The anatomy of a DQG certificate for Se₂⁺, (11e, 8o)

The bond length is set to 2.09 Å. H is the Coulomb Hamiltonian of 11 electrons in the 8 natural orbitals of a ²B₃g CASSCF/def2-SVP solution, with 28 inner orbitals (7 ag, 1 b₁g, 3 b₂g, 3 b₃g, 1 au, 7 b₁u, 3 b₂u, 3 b₃u) kept full. This finite model is defined by its integrals in double precision, and its lower bounds say nothing about the continuum.

Orbitals (D2h labels; main atomic weights):
1 (ag): mainly s (σ); Se 4s 98%
2 (b₁u): mainly s (σ); Se 4s 86%, Se 4p 14%
3 (ag): σ; Se 4p 95%
4 (b₂u): π; Se 4p 99%
5 (b₃u): π; Se 4p 98%
6 (b₃g): π*; Se 4p 100%
7 (b₂g): π*; Se 4p 98%
8 (b₁u): σ*; Se 4p 81%, Se 4s 13%

The determinant Φ with occupations |22222100⟩ and unpaired spins up lies at −4798.7708 hartree. E is H's lowest doublet eigenvalue, in millihartree (mEh) from there, and −E will be called the correlation energy. Which spin and symmetry blocks of the D, Q and G conditions carry the lower bound, and which squares hold its slack?

Energy bounds are rounded outwards (lower ones down, upper ones up). The gaps and percentages that follow come from the printed numbers, except the channels' shares in Φ and Ψ, which are rounded to add up to 100%.

⟨H⟩ is linear in the one- and two-electron density matrices (the moments), so its minimum under conditions that every state obeys is a lower bound, here certified in interval arithmetic. The minimizing moments are called the optimum. With annihilators a, occupations n = a†a and their total N, ⟨B†B⟩ ≥ 0 for any linear combination B of monomials aa (D), a†a† (Q) or a†a (G). For aaa (T1) or a†aa (T2), the three-electron terms cancel in ⟨B†B + BB†⟩ ≥ 0. T2′ is ⟨B†B + CC†⟩ ≥ 0, where C is of type a†aa and B adds single annihilators to it. The moments are averaged over the doublet (Φ's and Ψ's below, too), and obey the sum rules ⟨S²⟩ = 3/4 and ⟨X(N − 11)⟩ = 0 for X = 1 or a†a. So the 11 electrons form 35/2 singlet and 75/2 triplet pairs, and the 5 holes 4 and 6. The singlet operators are P(p,q) = (a_p↑a_q↓ + a_q↑a_p↓)/√2, P(p,p) = a_p↑a_p↓ and C(p,q) = (a†_p↑a_q↑ + a†_p↓a_q↓)/√2, and the triplets are represented by R(p,q) = a_p↑a_q↑ and M(p,q) = a†_p↑a_q↓. Each condition thus splits into a singlet and a triplet channel, which are matrices with a row for each operator.

Full CI (126 ²B₃g functions) gives a state Ψ with the leading weights |22222100⟩ 0.900, |22220120⟩ 0.038, |22211210⟩ 0.024, |22121111⟩ 0.012, |22112201⟩ 0.0090, |22022102⟩ 0.0050 and occupations 1.997, 1.992, 1.962, 1.961, 1.879, 1.037, 0.128, 0.043. Another doublet lies only about 17 mEh higher, so an optimum may resemble a mixture of states more than Ψ. Ψ proves E ≤ −84.625 and is numerically exact, so a lower bound's gap to that is its own slack. DQG gives E ≥ −96.19 in 0.08 s, a gap of 11.565 mEh, or 14% of the correlation energy.

The multipliers found write H − L = Σ w B†B, with L the bound and w ≥ 0 in mEh, up to the sum rules and the spin average. So in Φ the squares add up to −L = 96.19 mEh. These are the largest, with the leading terms of each normalized B (all such details are uncertified).
block | terms of B that annihilate Φ | its other terms | w | ⟨B†B⟩ in Φ | product
G singlet B₁u | 0.63 C(3,8) + 0.45 C(5,7) + 0.36 C(4,6) + … | 0.21 C(6,4) + 0.21 C(7,5) + 0.12 C(8,3) | 804 | 0.081 | 65.1
Q singlet Ag | 0.82 P†(2,2) + 0.47 P†(1,1) − 0.17 P†(1,3) + … | 0.10 P†(7,7) + 0.07 P†(8,8) | 781 | 0.015 | 11.7
Q singlet B₁g | 0.96 P†(4,5) | 0.27 P†(6,7) | 97.9 | 0.037 | 3.62
Q singlet Ag | 0.81 P†(5,5) − 0.46 P†(3,3) − 0.25 P†(4,4) + … | 0.18 P†(7,7) − 0.04 P†(8,8) | 81.9 | 0.034 | 2.78
That is 86% of the sum.

In Ψ they add up to the gap, and the bound would be exact if every B annihilated Ψ. These are the largest there.
block | terms of B that annihilate Φ | its other terms | w | ⟨B†B⟩ in Ψ | product
G singlet B₁u | 0.63 C(3,8) + 0.45 C(5,7) + 0.36 C(4,6) + … | 0.21 C(6,4) + 0.21 C(7,5) + 0.12 C(8,3) | 804 | 0.0023 | 1.85
G triplet Ag | 0.61 M(8,8) + 0.60 M(3,3) + 0.29 M(1,1) + … | −0.01 M(6,6) | 380 | 0.0016 | 0.608
G singlet B₁u | 0.66 C(3,8) − 0.55 C(5,7) − 0.40 C(1,2) + … | −0.06 C(7,5) − 0.04 C(6,4) | 159 | 0.0039 | 0.620
G triplet Ag | 0.69 M(1,3) + 0.46 M(2,8) − 0.33 M(8,8) + … | −0.05 M(6,6) − 0.02 M(8,2) | 138 | 0.0045 | 0.621
That is 32% of the sum.

Each channel's share of those two sums, over all its squares before rounding, and the bound without it:
channel | rows | in Φ | in Ψ | E ≥ without it | factor on the gap
D singlet | 36 | 2% | 2% | −98.12 | ×1.17
D triplet | 28 | < 1% | < 1% | −96.19 | ×1.00
Q singlet | 36 | 24% | 24% | −146.6 | ×5.36
Q triplet | 28 | 1% | 11% | −103.47 | ×1.63
G singlet | 64 | 70% | 37% | −400 | ×27.3
G triplet | 64 | 3% | 26% | −107.6 | ×1.99

Without the G singlet, the optimum violates G, for example on orbitals 6 [π*] and 8 [σ*]. For B = a†₆↑a₈↑, B†B = (1−n₆↑)n₈↑ = n₈↑ − n₆↑n₈↑ has the mean 0.007 in Ψ, but −0.062 in that optimum.

Without the Q singlet, the optimum violates Q, for example on orbitals 4 [π] and 6 [π*]. Take B₁ = a†₆↑a†₆↓ and B₂ = a†₄↑a†₄↓.
rounded mean of | Ψ | optimum
B₁†B₁ = (1−n₆↑)(1−n₆↓) = 1 − n₆↑ − n₆↓ + n₆↑n₆↓ | 0.000 | 0.232
B₂†B₂ = (1−n₄↑)(1−n₄↓) = 1 − n₄↑ − n₄↓ + n₄↑n₄↓ | 0.001 | 0.007
B₁†B₂ = a₆↓a₆↑a†₄↑a†₄↓ = a†₄↑a†₄↓a₆↓a₆↑ | 0.000 | −0.202
In the last column the cross term's size exceeds the Cauchy–Schwarz limit √(0.232×0.007) = 0.040. For B = B₁ + B₂, ⟨B†B⟩ = 0.232 + 0.007 − 2×0.202 = −0.165, against 0.001 in Ψ.

Without the G triplet, the optimum violates G, for example on orbital 2 [mainly s (σ)]. For B = a†₂↑a₂↓, B†B = (1−n₂↑)n₂↓ = n₂↓ − n₂↑n₂↓ has the mean 0.001 in Ψ, but −0.018 in that optimum.

Without the Q triplet, the optimum violates Q, for example on orbitals 5 [π] and 7 [π*]. For B = a†₅↑a†₇↑, B†B = (1−n₅↑)(1−n₇↑) = 1 − n₅↑ − n₇↑ + n₅↑n₇↑ has the mean 0.002 in Ψ, but −0.027 in that optimum.

Without the D singlet, the optimum violates D, for example on orbitals 6, 7 [π*]. Take B₁ = a₇↓a₇↑ and B₂ = a₆↓a₆↑.
rounded mean of | Ψ | optimum
B₁†B₁ = n₇↑n₇↓ | 0.045 | 0.036
B₂†B₂ = n₆↑n₆↓ | 0.037 | 0.031
B₁†B₂ = a†₇↑a†₇↓a₆↓a₆↑ | 0.000 | −0.137
In the last column the cross term's size exceeds the Cauchy–Schwarz limit √(0.036×0.031) = 0.033. For B = B₁ + B₂, ⟨B†B⟩ = 0.036 + 0.031 − 2×0.137 = −0.207, against 0.082 in Ψ.

Dropping a single symmetry block of G gives these lower bounds, and factors on the gap.
symmetry | rows | singlet | triplet
Ag | 12 | −96.79 (×1.05) | −104.8 (×1.74)
B₁g | 4 | −96.19 (×1.00) | −96.19 (×1.00)
B₂g | 8 | −96.94 (×1.06) | −96.21 (×1.00)
B₃g | 8 | −96.46 (×1.02) | −96.20 (×1.00)
Au | 4 | −96.19 (×1.00) | −96.19 (×1.00)
B₁u | 12 | −395 (×26.8) | −96.74 (×1.05)
B₂u | 8 | −96.52 (×1.03) | −96.38 (×1.02)
B₃u | 8 | −97.07 (×1.08) | −96.39 (×1.02)

Adding three-index channels to DQG, one at a time:
added | rows | E ≥ | gap closed | seconds
T1 doublet | 168 | −94.93 | 11% | 0.1
T1 quartet | 56 | −96.16 | 0.3% | 0.1
T2′ doublet | 520 | −86.034 | 88% | 0.6
T2′ quartet | 224 | −92.19 | 35% | 0.2
all four | 968 | −85.997 | 88% | 0.7